Four particles on a line with contact forces, of masses 2, 2, 1 and ∞

In the 1D continuum (ħ = 1), four particles with masses 2, 2, 1 and ∞ have
H = p₁²/4 + p₂²/4 + p₃²/2 − 2δ(x₁₂) − δ(x₁₃) − 4δ(x₁₄) − δ(x₂₃) − 2δ(x₂₄) − δ(x₃₄).
E is the bottom of the spectrum, with particle 4 fixed, with no exchange symmetry imposed. Here xᵢⱼ = xᵢ − xⱼ.

Final and intermediate bounds are rounded outwards (lower ones down, upper ones up). Percentage gaps come from the printed bounds.

1. Pairs. If the momentum k is conjugate to a separation x, the lowest level of ak² − gδ(x) is −g²/(4a). A sum of such terms is at least the sum of their minima, and repulsions can be dropped. If each particle splits its kinetic energy equally among its pairs, they get a = 1/6, 1/4, 1/12, 1/4, 1/12, 1/6, and E ≥ −(4/(1/6) + 2/(1/4) + 16/(1/12) + 4/(1/12) + 1/(1/6))/4 = −69.5.

2. Local energy. The kinks of ψ = exp(−(1/3)(6|x₁₂| + 2|x₁₃| + 24|x₁₄| + 2|x₂₃| + 12|x₂₄| + 3|x₃₄|)) cancel every δ. With the particles in a given order, ψ decays along each gap at a rate that sums the coefficients across it. Let Q = Σ (change of rate at a particle)²/(its mass). With rates in units of 1/3, Hψ/ψ = −(1/18)Q. Up to symmetry the orders are
1234: rates 32, 40, 39; Q = 32²/2 + 8²/2 + 1² = 545
1243: rates 32, 40, 7; Q = 32²/2 + 8²/2 + 7² = 593
1324: rates 32, 35, 39; Q = 32²/2 + 3² + 4²/2 = 529
1342: rates 32, 35, 20; Q = 32²/2 + 3² + 20²/2 = 721
1423: rates 32, 23, 7; Q = 32²/2 + 16²/2 + 7² = 689
1432: rates 32, 23, 20; Q = 32²/2 + 3² + 20²/2 = 721
2134: rates 20, 40, 39; Q = 20²/2 + 20²/2 + 1² = 401
2143: rates 20, 40, 7; Q = 20²/2 + 20²/2 + 7² = 449
2314: rates 20, 23, 39; Q = 20²/2 + 3² + 16²/2 = 337
2413: rates 20, 35, 7; Q = 20²/2 + 28²/2 + 7² = 641
3124: rates 7, 35, 39; Q = 7² + 28²/2 + 4²/2 = 449
3214: rates 7, 23, 39; Q = 7² + 16²/2 + 16²/2 = 305
By Barta's inequality a worst order, 1342, gives E ≥ −(1/18)·721 = −721/18 ≥ −40.06.

3. The same ψ as a trial state. An order's weight is its relative multiplicity (1 unless marked) over the product of its rates:
Σ weights = 1/49920 + 1/8960 + 1/43680 + 1/22400 + 1/5152 + 1/14720 + 1/31200 + 1/5600 + 1/17940 + 1/4900 + 1/9555 + 1/6279 ≤ 0.0011956,
Σ weights·Q = 545/49920 + 593/8960 + 529/43680 + 721/22400 + 689/5152 + 721/14720 + 401/31200 + 449/5600 + 337/17940 + 641/4900 + 449/9555 + 305/6279 ≥ 0.64231,
so E ≤ −(1/18)·0.64231/0.0011956 ≤ −29.84.

Result: −40.06 ≤ E ≤ −29.84. Relative to the trial state's total binding, 29.84, the gaps are 133% (equal shares) and 34.2% (local energy). Orders equivalent to 1342 hold 3.7% of ψ², and those equivalent to 2413, with the largest weight, hold 17.1%.

The same argument bounds each pair of fragments. Their largest Q add up to one of these values, each shown for one split:
234 and 1: 14²/2 + 5² = 123
134 and 2: 26²/2 + 5² = 363
124 and 3: 30²/2 + 18²/2 = 612
123 and 4: 8²/2 + 8²/2 = 64
34 and 12: 3² + 6²/2 + 6²/2 = 45
24 and 13: 12²/2 + 2²/2 + 2² = 78
23 and 14: 2²/2 + 2² + 24²/2 = 294
So the break-up threshold is at least −(1/18)·612 = −34, which is too low for −29.84 to prove binding.

Second case. Four particles with masses 2, 2, 1 and ∞ have
H = p₁²/4 + p₂²/4 + p₃²/2 − 4δ(x₁₂) − δ(x₁₃) − 2δ(x₁₄) − 3δ(x₂₃) − δ(x₂₄) − 2δ(x₃₄).

1. Pairs. If each particle splits its kinetic energy equally among its pairs, they get a = 1/6, 1/4, 1/12, 1/4, 1/12, 1/6, and E ≥ −(16/(1/6) + 1/(1/4) + 4/(1/12) + 9/(1/4) + 1/(1/12) + 4/(1/6))/4 = −55.

2. Local energy. The kinks of ψ = exp(−(2/3)(6|x₁₂| + |x₁₃| + 6|x₁₄| + 3|x₂₃| + 3|x₂₄| + 3|x₃₄|)) cancel every δ. With rates in units of 2/3, Hψ/ψ = −(2/9)Q. Up to symmetry the orders are
1234: rates 13, 13, 12; Q = 13²/2 + 1² = 171/2
1243: rates 13, 13, 7; Q = 13²/2 + 7² = 267/2
1324: rates 13, 18, 12; Q = 13²/2 + 5² + 6²/2 = 255/2
1342: rates 13, 18, 12; Q = 13²/2 + 5² + 12²/2 = 363/2
1423: rates 13, 13, 7; Q = 13²/2 + 6²/2 + 7² = 303/2
1432: rates 13, 13, 12; Q = 13²/2 + 1² + 12²/2 = 315/2
2134: rates 12, 13, 12; Q = 12²/2 + 1²/2 + 1² = 147/2
2143: rates 12, 13, 7; Q = 12²/2 + 1²/2 + 7² = 243/2
2314: rates 12, 13, 12; Q = 12²/2 + 1² + 1²/2 = 147/2
2413: rates 12, 18, 7; Q = 12²/2 + 11²/2 + 7² = 363/2
3124: rates 7, 18, 12; Q = 7² + 11²/2 + 6²/2 = 255/2
3214: rates 7, 13, 12; Q = 7² + 6²/2 + 1²/2 = 135/2
By Barta's inequality a worst order, 1342, gives E ≥ −(2/9)·(363/2) = −121/3 ≥ −40.34.

3. The same ψ as a trial state.
Σ weights = 1/2028 + 1/1183 + 1/2808 + 1/2808 + 1/1183 + 1/2028 + 1/1872 + 1/1092 + 1/1872 + 1/1512 + 1/1512 + 1/1092 ≤ 0.0076117,
Σ weights·Q = (171/2)/2028 + (267/2)/1183 + (255/2)/2808 + (363/2)/2808 + (303/2)/1183 + (315/2)/2028 + (147/2)/1872 + (243/2)/1092 + (147/2)/1872 + (363/2)/1512 + (255/2)/1512 + (135/2)/1092 ≥ 0.92674,
so E ≤ −(2/9)·0.92674/0.0076117 ≤ −27.05.

Result: −40.34 ≤ E ≤ −27.05. Relative to the trial state's total binding, 27.05, the gaps are 103% (equal shares) and 49.1% (local energy). Orders equivalent to 1342 hold 4.7% of ψ², and those equivalent to 2143, with the joint largest weight, hold 12.0%.

The same argument bounds each pair of fragments. Their largest Q add up to one of these values, each shown for one split:
234 and 1: 6²/2 + 6² = 54
134 and 2: 7²/2 + 4² = 81/2
124 and 3: 12²/2 + 9²/2 = 225/2
123 and 4: 7²/2 + 2² + 9²/2 = 69
34 and 12: 3² + 6²/2 + 6²/2 = 45
24 and 13: 3²/2 + 1²/2 + 1² = 6
23 and 14: 3²/2 + 3² + 6²/2 = 63/2
So the break-up threshold is at least −(2/9)·(225/2) = −25, and the cluster is bound by at least 2.05.

Third case. Four particles with masses 1, 2, 2 and ∞ have
H = p₁²/2 + p₂²/4 + p₃²/4 + δ(x₁₂) − 6δ(x₁₄) − 4δ(x₂₃) − 6δ(x₂₄).

1. Pairs. If each particle splits its kinetic energy equally among its attractive pairs, they get a = 1/2, 3/8, 1/8, and E ≥ −(36/(1/2) + 16/(3/8) + 36/(1/8))/4 = −302/3 ≥ −100.67.

2. Local energy. The kinks of ψ = exp(−(2/3)(−|x₁₂| + 9|x₁₄| + 6|x₂₃| + 18|x₂₄|)) cancel every δ. With rates in units of 2/3, Hψ/ψ = −(2/9)Q. Up to symmetry the orders are
1234: rates 8, 33, 27; Q = 8² + 25²/2 + 6²/2 = 789/2
1243: rates 8, 33, 6; Q = 8² + 25²/2 + 6²/2 = 789/2
1324: rates 8, 14, 27; Q = 8² + 6²/2 + 13²/2 = 333/2
1342: rates 8, 14, 23; Q = 8² + 6²/2 + 23²/2 = 693/2
1423: rates 8, 17, 6; Q = 8² + 11²/2 + 6²/2 = 285/2
1432: rates 8, 17, 23; Q = 8² + 6²/2 + 23²/2 = 693/2
2134: rates 23, 33, 27; Q = 23²/2 + 10² + 6²/2 = 765/2
2143: rates 23, 33, 6; Q = 23²/2 + 10² + 6²/2 = 765/2
2314: rates 23, 17, 27; Q = 23²/2 + 6²/2 + 10² = 765/2
2413: rates 23, 14, 6; Q = 23²/2 + 8² + 6²/2 = 693/2
3124: rates 6, 14, 27; Q = 6²/2 + 8² + 13²/2 = 333/2
3214: rates 6, 17, 27; Q = 6²/2 + 11²/2 + 10² = 357/2
By Barta's inequality a worst order, 1234, gives E ≥ −(2/9)·(789/2) = −263/3 ≥ −87.67.

3. The same ψ as a trial state.
Σ weights = 1/7128 + 1/1584 + 1/3024 + 1/2576 + 1/816 + 1/3128 + 1/20493 + 1/4554 + 1/10557 + 1/1932 + 1/2268 + 1/2754 = 13/2754 ≤ 0.0047205,
Σ weights·Q = (789/2)/7128 + (789/2)/1584 + (333/2)/3024 + (693/2)/2576 + (285/2)/816 + (693/2)/3128 + (765/2)/20493 + (765/2)/4554 + (765/2)/10557 + (693/2)/1932 + (333/2)/2268 + (357/2)/2754 = 2269/1836 ≥ 1.2358,
so E ≤ −(2/9)·1.2358/0.0047205 ≤ −58.17.

Result: −87.67 ≤ E ≤ −58.17. Relative to the trial state's total binding, 58.17, the gaps are 73.1% (equal shares) and 50.7% (local energy). Orders equivalent to 1234 hold 3.0% of ψ², and those equivalent to 1423, with the largest weight, hold 26.0%.

The same argument bounds each pair of fragments. Their largest Q (0 for one without attraction) add up to one of these values, each shown for one split:
234 and 1: 24²/2 + 6²/2 = 306
134 and 2: 9² = 81
124 and 3: 8² + 19²/2 = 489/2
123 and 4: 1² + 7²/2 + 6²/2 = 87/2
34 and 12: 0
24 and 13: 18²/2 = 162
23 and 14: 6²/2 + 6²/2 + 9² = 117
So the break-up threshold is at least −(2/9)·306 = −68, which is too low for −58.17 to prove binding.